A Robin wall in a quadratic potential

(a) A particle on x > 0, with ψ′(0) = −2ψ(0), has H = −d²/dx² + V with V = x² (ħ²/2m = 1). Enclose its lowest energy E₀.
(b) As in (a), with V = 4x².

Bounds are rounded outwards (lower ones down, upper ones up). Gaps and percentages come from the rounded numbers as printed.

(a) The energy is ∫(ψ′² + Vψ²) − 2ψ(0)². Completing the square with any W gives ∫((ψ′ + Wψ)² + Uψ²), with U = V + W′ − W², plus a boundary term. The boundary term is (W(0) − 2)ψ(0)², so W(0) = 2 gives E₀ ≥ inf U.

For W = 2, U = x² − 4, and
  U + 4 = x² ≥ 0
so E₀ ≥ −4.

With W = 2 + ax, inf U is largest near a = 0.121. For W = 2 + x/8, U = x² + 1/8 − (x²/64 + x/2 + 4), and
  U + 1985/504 = 63x²/64 − x/2 + 4/63 = (63/64)(x − 16/63)² ≥ 0
so E₀ ≥ −1985/504 > −3.939.

Upper bound. In this form of the energy a trial state needs no condition at 0. Take ψ = (1 + x/2)φ with φ = e^(−5x/2), so that ψ′/φ = −5x/4 − 2. Averaging over the normalized φ², ⟨xⁿ⁺¹⟩/⟨xⁿ⟩ = (n + 1)/5, so ⟨x⟩ = 1/5, ⟨x²⟩ = 2/25, ⟨x³⟩ = 6/125 and ⟨x⁴⟩ = 24/625. Then
  norm = ⟨x²/4 + x + 1⟩ = 1/50 + 1/5 + 1 = 61/50
  kinetic = ⟨25x²/16 + 5x + 4⟩ = 1/8 + 1 + 4 = 41/8
  potential = ⟨x⁴/4 + x³ + x²⟩ = 6/625 + 6/125 + 2/25 = 86/625
Also ψ(0)²/∫φ² = 5, so E₀ ≤ (41/8 + 86/625 − 10)/(61/50) = −23687/6100 < −3.883.

So −3.939 ≤ E₀ ≤ −3.883, a gap of 49% of the height above the sum of min V and the bare contact level (0.115). Numerically (uncertified) E₀ ≈ −3.8847. On the same scale the lower bounds −4.000 and −3.939 miss it by 100% and 47%, and the upper by 1.5%.

(b) The boundary term is (W(0) − 2)ψ(0)², so W(0) = 2 gives E₀ ≥ inf U.

For W = 2, U = 4x² − 4, and
  U + 4 = 4x² ≥ 0
so E₀ ≥ −4.

With W = 2 + ax, inf U is largest near a = 0.450. For W = 2 + x/2, U = 4x² + 1/2 − (x²/4 + 2x + 4), and
  U + 113/30 = 15x²/4 − 2x + 4/15 = (15/4)(x − 4/15)² ≥ 0
so E₀ ≥ −113/30 > −3.767.

Upper bound. Take ψ = (1 + x)φ with φ = e^(−3x), so that ψ′/φ = −3x − 2. Averaging over the normalized φ², ⟨xⁿ⁺¹⟩/⟨xⁿ⟩ = (n + 1)/6, so ⟨x⟩ = 1/6, ⟨x²⟩ = 1/18, ⟨x³⟩ = 1/36 and ⟨x⁴⟩ = 1/54. Then
  norm = ⟨x² + 2x + 1⟩ = 1/18 + 1/3 + 1 = 25/18
  kinetic = ⟨9x² + 12x + 4⟩ = 1/2 + 2 + 4 = 13/2
  potential = ⟨4x⁴ + 8x³ + 4x²⟩ = 2/27 + 2/9 + 2/9 = 14/27
Also ψ(0)²/∫φ² = 6, so E₀ ≤ (13/2 + 14/27 − 12)/(25/18) = −269/75 < −3.586.

So −3.767 ≤ E₀ ≤ −3.586, a gap of 45% of the height above the sum of min V and the bare contact level (0.403). Numerically (uncertified) E₀ ≈ −3.5971. On the same scale the lower bounds −4.000 and −3.767 miss it by 100% and 42%, and the upper by 2.8%.